Two-electron density-matrix bounds for S-nitrosomethanethiol (CH₃SNO) with N–O at 1.4 Å, (8e, 8o)

The model geometry is Cs, with these bond lengths in Å: C–S 1.79; N–S 1.82; N–O 1.17; C–H1, C–H3 1.09; C–H2 1.10. Angles: N–S–C 102°, O–N–S 117°, H2–C–S 107°, H1–C–S 111°. Dihedrals: H1–C–S–N −119°, O–N–S–C 0°, N–S–C–H2 0°. From there N–O is set to 1.4 Å, the pieces moving rigidly. H is the Coulomb Hamiltonian of 8 electrons in the 8 natural orbitals of a ¹A′ CASSCF/6-31G solution, with 16 inner orbitals (14 a′, 2 a″) kept full. This finite model is defined by its integrals in double precision, and its lower bounds say nothing about the continuum.

Orbitals (Cs labels; main atomic weights):
1 (a′): σ(C–H1, C–H3); H1/H3 1s 42%, C 2p 34%
2 (a″): σ(C–H1, C–H3); C 2p 57%, H1/H3 1s 42%
3 (a′): σ(N–O); O 2p 54%, N 2p 44%
4 (a″): π(N–O); O 2p 60%, N 2p 39%
5 (a″): π*(N–O); N 2p 55%, O 2p 40%
6 (a′): σ*(N–O); N 2p 42%, O 2p 39%
7 (a″): σ*(C–H1, C–H3); H1/H3 1s 57%, C 2p 40%
8 (a′): σ*(C–H1, C–H3); H1/H3 1s 53%, C 2s 25%

The determinant Φ with occupations |22220000⟩ lies at −566.1440 hartree. E is H's lowest singlet eigenvalue, in millihartree (mEh) from there, and −E will be called the correlation energy. How closely does each positivity condition bound E, and what does it forbid?

Energy bounds are rounded outwards (lower ones down, upper ones up). The gaps and percentages that follow come from the printed numbers, and are rounded down where marked ≥.

⟨H⟩ is linear in the one- and two-electron density matrices (the moments), so its minimum under conditions that every state obeys is a lower bound, here certified in interval arithmetic. The minimizing moments are called the optimum. With annihilators a, occupations n = a†a and their total N, ⟨B†B⟩ ≥ 0 for any linear combination B of monomials aa (D), a†a† (Q) or a†a (G). For aaa (T1) or a†aa (T2), the three-electron terms cancel in ⟨B†B + BB†⟩ ≥ 0. The moments are spin-invariant, and obey the sum rules ⟨X(N − 8)⟩ = ⟨XS_z⟩ = 0 for X = 1 or a†a. So the 8 electrons form 10 singlet and 18 triplet pairs, as do the 8 holes. The 580 distinct moments fill blocks of these sizes.
operators | A′ | A″
D, Q, spin 0 | 20 | 16
D, Q, spin 1 | 12 | 16
G, spin 0 | 32 | 32
G, spin 1 | 32 | 32
T1, spin 1/2 | 84 | 84
T1, spin 3/2 | 28 | 28
T2, spin 1/2 | 256 | 256
T2, spin 3/2 | 112 | 112

H couples Φ by V = 213 mEh to a function with occupations |22202000⟩ that lies Δ = 536 above it, so those two alone reach about Δ/2 − √(V² + Δ²/4) = −74. Full CI (900 ¹A′ functions) gives a state Ψ with the leading weights |22220000⟩ 0.876, |22202000⟩ 0.062, |22111100⟩ 0.025, |22020200⟩ 0.013, |11220011⟩ 0.0068, |20220020⟩ 0.0045 and occupations 1.983, 1.979, 1.939, 1.838, 0.163, 0.061, 0.019, 0.018. Ψ proves E ≤ −174.690 and is numerically exact, so a lower bound's gap to that is its own slack. Among cheaper upper bounds, CISD (81 functions) gives −160.5, CISDT (289 functions) gives −161.5 and CISDTQ (611 functions) gives −174.33.

In the ladder, Pauli caps each spin orbital at one electron. An eigenvalue is the least value of a condition's mean square over B with coefficients of norm 1, and the last column has those below −10⁻⁵ of the next two conditions, at each optimum.
conditions | E ≥ | gap | gap over −E | seconds | eigenvalues
D | −5680 | 5505.31 | 3151% | 0.3 | Q −3.0, G −12
D+Pauli | −4718 | 4543.31 | 2601% | 0.3 | Q −1.0, G −6.0
DQ | −1862 | 1687.31 | 966% | 0.3 | G −3.0, T1 −0.50
DG | −184.90 | 10.21 | 5.8% | 0.6 | Q −0.033, T1 −0.034
DQG | −182.37 | 7.68 | 4.4% | 0.6 | T1 −0.010, T2 −0.018
DQG+T1 | −178.07 | 3.38 | 1.9% | 1.4 | T2 −0.0085
DQG+T2 | −175.560 | 0.870 | 0.50% | 8.3 | –
DQG+T1+T2 | −175.559 | 0.869 | 0.50% | 9.3 | –

D alone lets orbital 1 [σ(C–H1, C–H3)] hold 3.85 electrons, and Pauli closes 17% of the D gap.

The D+Pauli optimum violates Q, for example on orbital 2 [σ(C–H1, C–H3)]. For B = a†₂↑a†₂↓, B†B = (1−n₂↑)(1−n₂↓) = 1 − n₂↑ − n₂↓ + n₂↑n₂↓ has the mean 0.007 in Ψ, but −0.979 in that optimum. In all, Q closes 63% of the D+Pauli gap. Imposing this inequality alone gives E ≥ −4117, or 21% of the gain from Q.

The DQ optimum violates G, for example on orbitals 1 [σ(C–H1, C–H3)] and 3 [σ(N–O)]. For B = a†₁↑a₃↑, B†B = (1−n₁↑)n₃↑ = n₃↑ − n₁↑n₃↑ has the mean 0.008 in Ψ, but −0.991 in that optimum. In all, G closes 99.5% of the DQ gap. Imposing this inequality alone gains next to nothing. All of G on these 2 orbitals gains next to nothing.

The DG optimum violates Q, for example on orbitals 1 [σ(C–H1, C–H3)], 4 [π(N–O)] and 5 [π*(N–O)]. Take B₁ = a†₅↑a†₅↓, B₂ = a†₄↑a†₄↓ and B₃ = a†₁↑a†₁↓.
rounded mean of | Ψ | DG
B₁†B₁ = (1−n₅↑)(1−n₅↓) = 1 − n₅↑ − n₅↓ + n₅↑n₅↓ | 0.906 | 0.904
B₂†B₂ = (1−n₄↑)(1−n₄↓) = 1 − n₄↑ − n₄↓ + n₄↑n₄↓ | 0.068 | 0.076
B₃†B₃ = (1−n₁↑)(1−n₁↓) = 1 − n₁↑ − n₁↓ + n₁↑n₁↓ | 0.004 | 0.004
B₁†B₂ = a₅↓a₅↑a†₄↑a†₄↓ = a†₄↑a†₄↓a₅↓a₅↑ | −0.245 | −0.259
B₁†B₃ = a₅↓a₅↑a†₁↑a†₁↓ = a†₁↑a†₁↓a₅↓a₅↑ | 0.000 | 0.000
B₂†B₃ = a₄↓a₄↑a†₁↑a†₁↓ = a†₁↑a†₁↓a₄↓a₄↑ | 0.000 | 0.015
For B = B₁ + 3B₂ − 3B₃, the last column gives ⟨B†B⟩ = 0.904 + 9×0.076 + 9×0.004 − 6×0.259 − 6×0.000 − 18×0.015 = −0.200, against 0.084 in Ψ. In all, Q closes 25% of the DG gap. Imposing this 3×3 block alone gains next to nothing. All of Q on these 3 orbitals gains next to nothing.

The DQG optimum violates T1, for example on orbitals 3 [σ(N–O)], 4 [π(N–O)], 5 [π*(N–O)] and 6 [σ*(N–O)]. Take B₁ = a₅↓a₅↑a₃↑ and B₂ = a₆↑a₅↑a₄↓ (braces are anticommutators).
rounded mean of | Ψ | DQG
{B₁†, B₁} = n₃↑n₅↑n₅↓ + (1−n₃↑)(1−n₅↑)(1−n₅↓) = 1 − n₃↑ − n₅↑ − n₅↓ + n₃↑n₅↑ + n₃↑n₅↓ + n₅↑n₅↓ | 0.077 | 0.089
{B₂†, B₂} = n₄↓n₅↑n₆↑ + (1−n₄↓)(1−n₅↑)(1−n₆↑) | 0.006 | 0.001
{B₁†, B₂} = [n₅↑ + (1−n₅↑)]a†₃↑a†₅↓a₆↑a₄↓ = a†₃↑a†₅↓a₆↑a₄↓ | −0.020 | −0.025
In the last column the cross term's size exceeds the Cauchy–Schwarz limit √(0.089×0.001) = 0.009. For B = B₁ + 3B₂, ⟨B†B + BB†⟩ = 0.089 + 9×0.001 − 6×0.025 = −0.052, against 0.011 in Ψ. In all, T1 closes 56% of the DQG gap. Imposing this 2×2 block alone gives E ≥ −181.38, or 23% of the gain from T1. All of T1 on these 4 orbitals gives E ≥ −179.42, or 69% of that gain.

The DQG optimum violates T2, for example on orbitals 2 [σ(C–H1, C–H3)], 6 [σ*(N–O)] and 7 [σ*(C–H1, C–H3)]. For B = a†₆↑a₇↑a₂↑, {B†, B} = n₂↑(1−n₆↑)n₇↑ + (1−n₂↑)n₆↑(1−n₇↑) = n₆↑ − n₂↑n₆↑ + n₂↑n₇↑ − n₆↑n₇↑ has the mean 0.002 in Ψ, but −0.005 in that optimum. In all, T2 closes 89% of the DQG gap. Imposing this inequality alone gives E ≥ −182.35, or 0.3% of the gain from T2. All of T2 on these 3 orbitals gives E ≥ −182.35, or 0.3% of that gain.

The DQG+T1 optimum violates T2, for example on orbitals 2 [σ(C–H1, C–H3)] and 7, 8 [σ*(C–H1, C–H3)]. Take B₁ = a†₂↓a₈↑a₂↑ and B₂ = a†₇↓a₈↑a₇↑.
rounded mean of | Ψ | DQG+T1
{B₁†, B₁} = n₂↑(1−n₂↓)n₈↑ + (1−n₂↑)n₂↓(1−n₈↑) = n₂↓ − n₂↑n₂↓ + n₂↑n₈↑ − n₂↓n₈↑ | 0.004588 | 0.004642
{B₂†, B₂} = n₇↑(1−n₇↓)n₈↑ + (1−n₇↑)n₇↓(1−n₈↑) | 0.000229 | 0.000222
{B₁†, B₂} = [n₈↑ + (1−n₈↑)]a†₂↑a†₇↓a₇↑a₂↓ = a†₂↑a†₇↓a₇↑a₂↓ | −0.001012 | −0.001035
In the last column the cross term's size exceeds the Cauchy–Schwarz limit √(0.004642×0.000222) = 0.001015. For B = B₁ + 4B₂, ⟨B†B + BB†⟩ = 0.004642 + 16×0.000222 − 8×0.001035 = −0.000086, against 0.000156 in Ψ. In all, T2 closes 74% of the DQG+T1 gap. Imposing this 2×2 block alone gains next to nothing. All of T2 on these 3 orbitals gains next to nothing.

The optima's moments, here and above, are uncertified. In this selection, n with no arrow counts both spins, and S is an orbital's spin.
rounded mean of | Ψ | DQG+T1+T2 | DQG+T1 | DQG | DQ
n₁ | 1.983 | 1.983 | 1.983 | 1.982 | 1.000
n₂ | 1.979 | 1.979 | 1.979 | 1.978 | 1.000
n₃ | 1.939 | 1.936 | 1.934 | 1.932 | 1.000
n₄ | 1.838 | 1.839 | 1.839 | 1.825 | 1.000
n₅ | 0.163 | 0.161 | 0.162 | 0.177 | 1.000
n₆ | 0.061 | 0.064 | 0.066 | 0.067 | 1.000
n₇ | 0.019 | 0.019 | 0.019 | 0.021 | 1.000
n₈ | 0.018 | 0.018 | 0.019 | 0.018 | 1.000
a†₅↑a†₅↓a₄↓a₄↑ | −0.245 | −0.244 | −0.244 | −0.256 | 0.000
a†₆↑a†₆↓a₃↓a₃↑ | −0.123 | −0.127 | −0.126 | −0.136 | 0.000
a†₇↑a†₇↓a₂↓a₂↑ | −0.071 | −0.071 | −0.072 | −0.076 | 0.000
S₃·S₆ | −0.016 | −0.015 | −0.021 | −0.018 | 0.000
S₄·S₅ | −0.015 | −0.015 | −0.018 | −0.012 | 0.000

So −175.559 ≤ E ≤ −174.690. CISD provably holds at least 160.5/182.37 ≥ 88.0% of the correlation energy by DQG, and 160.5/175.559 ≥ 91.4% by DQG+T1+T2.